Quantum Max Cut on a graph with 7 vertices and 12 edges

On 7 qubits, hᵢⱼ = (1 − SWAPᵢⱼ)/2 projects on a singlet. Bound the top eigenvalue λ of Σ hᵢⱼ over the 12 edges 1–2, 1–7, 2–3, 2–4, 2–7, 3–4, 4–5, 4–6, 4–7, 5–6, 5–7, 6–7.

Bounds are rounded outwards (lower ones down, upper ones up). Percentages come from the printed bounds, and the share of λ that the matching achieves is rounded down.

Any state's score bounds λ from below. A maximum cut, {1,3,6,7} | {2,4,5}, misses 1–7, 2–4, 4–5, 6–7, and scores 8/2 as a product state. Singlets on the matching 2–3, 4–6, 5–7 leave 1/4 on the other edges, and score 3 + 9/4 = 5.25.

From above, a star of d edges has Σh ≤ (d+1)/2, so the positive parts of 2⟨h⟩ − 1 form a fractional matching. Its dual, yᵢ + yⱼ ≥ 1 with y = 1/2 on every vertex, gives λ ≤ (12 + 3.5)/2 = 7.75.

Squares of Hermitian operators are nonnegative, and expand by h² = h and {hᵢⱼ, hᵢₖ} = (hᵢⱼ + hᵢₖ − hⱼₖ)/2. Images are under the 4 symmetries generated by (5 6) and (1 3)(4 7).
  (3 − 2(h₄₅ + h₄₆ + h₄₇))² = 9 − 4(h₄₅ + h₄₆ + h₄₇) − 2(h₅₆ + h₅₇ + h₆₇), weight 3, 2 images
  (3 − 2(h₁₂ + h₁₇ + h₂₇))² = 9 − 6(h₁₂ + h₁₇ + h₂₇), weight 4, 2 images
  (3 − 2(h₄₅ + h₄₆ + h₅₆))² = 9 − 6(h₄₅ + h₄₆ + h₅₆), weight 1, 2 images
The weighted sum is ≥ 0, with constant 2×3×9 + 2×4×9 + 2×9 = 144. Each coefficient of −h should reach 24:
  1–2, 2–3: 4×6 = 24
  1–7, 3–4: 4×6 = 24
  2–4, 2–7: 4×6 = 24
  4–5, 4–6, 5–7, 6–7: 3×4 + 3×2 + 6 = 24
  4–7: 2×3×4 = 24
  5–6: 2×3×2 + 2×6 = 24
So λ ≤ 144/24 = 6.

Diagonalization certifies 5.70710 ≤ λ ≤ 5.70711. Measured from the lower end, the stars are 36% off and these squares 5.1%. At level k of a hierarchy, a semidefinite program finds the best sum of squares of degree-k polynomials in Paulis or swaps:
  Pauli level 1 (10 moments): λ ≤ 6.7501, 18% off
  swap level 1 (47 moments): λ ≤ 5.8325, 2.2% off
  Pauli level 2 (47 moments): λ ≤ 5.7459, 0.68% off
  swap level 2 (81 moments, 0.4 s): λ ≤ 5.70711, <0.001% off

Uncertified ⟨h⟩ at swap level 1 (in brackets, the top eigenstate), for one edge of each symmetry class: 0.67 (0.68) on 1–2, 0.53 (0.43) on 1–7, 0.28 (0.32) on 2–4, 0.47 (0.25) on 4–5, 0.46 (0.85) on 4–7, 0.52 (1.00) on 5–6. The relaxation puts 7.503 on the 21 pairs within {1…7}, where a total spin ≥ 1/2 allows (7 − 1)(7 + 3)/8 = 7.5. That constraint alone gains almost nothing.

Total spin 7/2 scores 0. For each lower total spin S, the top eigenvalue, and its bound from swap level 1 with ⟨hS²⟩ = S(S+1)⟨h⟩ imposed:
  S = 5/2, irrep [6,1], dimension 7 − 1 = 6: x/2 ≈ 3.118, where x² − 8x + 11 = 0; bound 3.119
  S = 3/2, irrep [5,2], dimension 21 − 7 = 14: 5.096; bound 5.109
  S = 1/2, irrep [4,3], dimension 35 − 21 = 14: x/2 ≈ 5.707, where x² − 20x + 98 = 0; bound 5.811
Only S = 1/2 has a bound reaching λ.

By the printed squares alone, the matching achieves 5.25/6 ≥ 87.5% of λ.